Stretching zero-point energy of 3-chloropropyne

Consider the 6 bonds of 3-chloropropyne (SMILES C#CCCl), leaving out all other motion: 1 is C–Cl (1.818 Å, a = 1.72 Å⁻¹); 2 is C–C (1.452 Å, a = 1.8 Å⁻¹); 3 is C–C (1.211 Å, a = 1.88 Å⁻¹); 4 and 5 are C–H (1.100 Å, a = 1.97 Å⁻¹); 6 is C–H (1.074 Å, a = 1.87 Å⁻¹). With Δrᵢ a bond's extension and aᵢ its Morse parameter, let xᵢ = aᵢΔrᵢ ∈ ℝ, pᵢ = −i∂/∂xᵢ and yᵢ = 1 − exp(−xᵢ). Wilson's kinetic matrix and B3LYP/def2-SVP force constants, rounded and without couplings under 0.4%, give symmetric matrices g and f. In cm⁻¹, H = p·gp + y·fy, with

p·gp = 5.58p₁² + 9.1p₂² + 9.93p₃² + 70.4(p₄² + p₅²) + 63.4p₆² − 3.4p₁p₂ − 2.7(p₁p₄ + p₁p₅) − 9.5p₂p₃ − 3.6(p₂p₄ + p₂p₅) − 9.9p₃p₆ − 3.5p₄p₅,
y·fy = 25300y₁² + 43800y₂² + 123000y₃² + 34500(y₄² + y₅²) + 46300y₆² + 6700y₁y₂ − 1100y₁y₃ + 1100(y₁y₄ + y₁y₅) + 2400y₂y₃ + 1800(y₂y₄ + y₂y₅) − 1300y₃y₆ + 480y₄y₅.

Bound its lowest eigenvalue E. All claims are about this model, not about experiment.

Bounds, including any figure marked "at least", are rounded outwards (lower ones down, upper ones up); within lower bounds, ε and d·η/2 are rounded up, and the bonds' energies down. The percentages below come from the printed numbers.

Uncoupled, each bond would be a Morse oscillator with energy √(gᵢᵢfᵢᵢ) − gᵢᵢ/4, in all 374.336 + 629.057 + 1102.683 + 2·1540.861 + 1697.457 = 6885.255. Since |2gᵢⱼpᵢpⱼ| ≤ ε(gᵢᵢpᵢ² + gⱼⱼpⱼ²) for ε = |gᵢⱼ|/√(gᵢᵢgⱼⱼ), and likewise for f, paying for the cross terms leaves the shares (0.623, 0.117, 0.302, 0.834, 0.834, 0.802) of the gᵢᵢ and (0.851, 0.834, 0.964, 0.95, 0.95, 0.991) of the fᵢᵢ. So E ≥ 272.71 + 196.94 + 595.55 + 2·1372.52 + 1514.71 = 5324.95, and with one quantum in bond 2 the next level is at least 5717.25.

Completing a square with any vector field F(x) gives p·gp ≥ div F − F·g⁻¹F. Take F = N(y − η) for a matrix N with diagonal d, so that div F = Σdᵢ(1 − yᵢ), and put η = f⁻¹d/2. What remains is a quadratic form, and

E ≥ tr N − d·η/2 whenever f − Nᵀg⁻¹N ⪰ 0.

For N = diag(257.4, 294.2, 635.6, 1464.2, 1464.2, 1530.9) that matrix has the pivots 12200, 29500, 55300, 3000, 2210, 11.7, and E ≥ 5646.5 − 45.04. The choice N = √(gf) makes the matrix vanish. Its trace is half the sum of the harmonic frequencies 705.3, 1036.0, 2241.5, 3086.4, 3144.4, 3478.7, which before their rounding is at least 6846.19. It has d = (363.87, 583.53, 1075.65, 1557.40, 1557.40, 1708.34) and η = (0.00563, 0.00520, 0.00444, 0.0222, 0.0222, 0.0185), whose unrounded values give d·η/2 ≤ 55.31.

From above, take the product of exp(−bᵢ(1 − mᵢ)xᵢ + bᵢyᵢ), with b = (67.34, 69.38, 111.3, 22.14, 22.14, 27.02) and means ⟨y⟩ = m = (0.0058, 0.00573, 0.00456, 0.0222, 0.0222, 0.0186). Its energy is 3415.40 (kinetic) + 3415.16 (variances) + 55.99 (m·fm). Ritz's method multiplies it by polynomials in y. Each distance below is to the best opposite bound, 6790.88 or 6791.15, relative to the anharmonic correction 55.31.

method | bound | distance | time
N diagonal | ≥ 5601.46 | 2150% | 30 ms
N on bonds that meet (22 entries) | ≥ 6756.3 | 63% | 40 ms
N full (36 entries) | ≥ 6790.88 | 0.49% | 20 ms
degree 0 (1 function) | ≤ 6886.6 | 173% | 30 ms
degree 2 (28 functions) | ≤ 6798.0 | 13% | 40 ms
degree 4 (210 functions) | ≤ 6791.68 | 1.4% | 50 ms
degree 6 (924 functions) | ≤ 6791.19 | 0.56% | 60 ms
degree 8 (3003 functions) | ≤ 6791.15 | 0.49% | 200 ms

Temple's inequality cannot start, since 5717.25 is 1070 below the trial energy. So 6790.88 ≤ E ≤ 6791.15 for 3-chloropropyne, and the uncoupled value is too high by at least 94.

Forcing some entries of N to zero, and maximizing its trace again, shows what the 5 kinds of pair with the largest |NᵢⱼNⱼᵢ| are worth; the loss is the fall in the lower bound. Couplings are relative to the geometric mean of the diagonal, and the correlation of the y's is the Ritz state's.

pairs | bonds | in g | in f | correlation | loss
(2,3) | C–C, C–C | −0.500 | 0.016 | −0.270 | 420
(3,6) | C–C, C–H | −0.197 | −0.009 | −0.095 | 260
(1,2) | C–Cl, C–C | −0.239 | 0.101 | −0.180 | 69
(1,3) | C–Cl, C–C | 0 | −0.010 | −0.006 | 23
(2,4) (2,5) | C–C, C–H | −0.071 | 0.023 | −0.044 | 40

For other masses, recalculate the full N, and the Ritz value at degree 8 with b and m adapted to the new g. A deuteron on bond 4 makes g₄₄ = 37.97 and 6382.48 ≤ E ≤ 6382.75. A deuteron on bond 6 makes g₆₆ = 34.18 and 6332.96 ≤ E ≤ 6333.25. In this model deuterium therefore prefers bond 6 (C–H), by at least 49 cm⁻¹.

Gaps and ratios use the printed bounds unless stated. Intermediate decimals and uncertified values are each rounded from full precision. The final lower bound is that of the full N, kept to eight decimals.